Free energy of the spin-½ transverse-field Ising ferromagnet on the prismatic pentagonal lattice with two types of bond at T = 5

The infinite prismatic pentagonal lattice has sites A, B and C in each cell (x,y). With a bare letter meaning cell 0, the bonds of type 1 are the translates of A–C(0,−1), B–C and C–C(1,0); those of type 2 are the translates of A–B and A–B(−1,0). Each site has Pauli matrices X, Y, Z, and H is the sum of −XᵢXⱼ over bonds of type 1, −2 XᵢXⱼ over bonds of type 2 and −(1/2) Zᵢ over sites. Bound f = −T ln tr e^(−H/T) per site.

Bounds are rounded outwards (lower ones down, upper ones up). Gaps and their scale Δ come from the printed numbers, and Δ is rounded up.

Cover the lattice with copies of a tile of N sites. The product of their Gibbs states gives Nf ≤ −T ln tr e^(−H_tile/T) + ⟨cut bonds⟩ (Gibbs–Bogoliubov). For a lower bound, put bonds related by H's symmetries in one class, and divide each coupling in the tile by the share of its class that the tiles keep. H is then the mean of that tiling's symmetric images, and as f is concave in H, Nf is at least the scaled tile's free energy.

The tile 1 = A, 2 = B, 3 = C has these levels.
even number of ↓: on ↑↑↑, ↑↓↓, ↓↑↓, ↓↓↑, [−3/2, −1, 0, −2; −1, 1/2, −2, 0; 0, −2, 1/2, −1; −2, 0, −1, 1/2] gives −3.279, −0.991, 1.098, 3.172
odd number of ↓: on ↑↑↓, ↑↓↑, ↓↑↑, ↓↓↓, [−1/2, −1, 0, −2; −1, −1/2, −2, 0; 0, −2, −1/2, −1; −2, 0, −1, 3/2] gives −3.172, −1.098, 0.991, 3.279
With them unrounded, the trace is e^(0.66) + e^(0.63) + e^(0.22) + e^(0.20) + e^(−0.20) + … ≈ 8.9496, and the cut bonds average zero, so f ≤ −3.6526. It lacks a class of bond, and so gives no lower bound.

These are the bounds from the tiles found to keep the most squared coupling, with times that leave out that search.
N | bonds kept | f ≥ | f ≤ | time
3 | 2 of 5 | – | −3.6526 | <0.01 s
6 | 6 of 10 | −4.0330 | −3.7346 | 0.01 s
9 | 10 of 15 | −3.9848 | −3.7619 | 0.1 s

Now order the sites by y, then x, then letter. Give each a shield, a few earlier sites, and let h be its bonds to earlier sites plus its field. By strong subadditivity, f is at least the mean over sites of ⟨h⟩ − T[S(site and shield) − S(shield)]. Each term alone is at least −T ln λmax(R), where R is e^(−h/T) traced over the site.
A has the earlier neighbours B(−1,0), C(0,−1), and R has eigenvalues 2.050 (×2), 2.382 (×2). Its shield then grows by C(1,−1), C(−1,0).
B has the earlier neighbour A, and R = 2.172. Its shield then grows by C(1,−1), C(−1,0), C(2,−1).
C has the earlier neighbours B, C(−1,0), and R has eigenvalues 2.010 (×2), 2.172 (×2). Its shield then grows by C(2,−1), C(1,−1).
So −(5/3) ln(2.382 × 2.172 × 2.172) gives f ≥ −4.04. The Markov entropy decomposition instead minimizes that mean over density matrices that agree wherever their images under H's symmetries overlap, with shields grown to k sites. Its gap to the best tiling's f ≤ −3.7619 is given relative to Δ = 0.389, the most that the best lower bound lets f lie below −T ln 2.
k | unknown averages | f ≥ | gap/Δ | time
1 | 31 | −4.0121 | 64% | 0.1 s
2 | 38 | −3.9553 | 50% | 0.1 s
3 | 146 | −3.8563 | 24% | 0.2 s
4 | 547 | −3.8544 | 24% | 1 s

These are some uncertified averages in the density matrices that attain those bounds.
average | k = 1 | k = 2 | k = 4
⟨XX⟩ on A, C(0,−1) | 0.432 | 0.353 | 0.216
⟨XX⟩ on C, C(1,0) | 0.432 | 0.353 | 0.215
⟨XX⟩ on A, B | 0.433 | 0.447 | 0.389
⟨Z⟩ on A | 0.082 | 0.082 | 0.089
⟨Z⟩ on C | 0.083 | 0.086 | 0.094
⟨XX⟩ on B(−1,0), C(0,−1) | 0.993 | 0.446 | 0.114
⟨XX⟩ on A, C(1,−1) | 0.993 | 0.993 | 0.110

With translations as the only lattice symmetry, k = 3 gives −3.8876. For comparison, the high-temperature series −T ln 2 − (47/24)T⁻¹ + (739/576)T⁻³ is no bound. It is set beside the bounds on f here.
T | k = 3 ≥ | tiles ≤ | series
20 | −13.961 | −13.938 | −13.961
10 | −7.127 | −7.081 | −7.126
5 | −3.857 | −3.761 | −3.847
5/2 | −2.571 | −2.297 | −2.434
5/4 | −2.366 | −1.838 | −1.776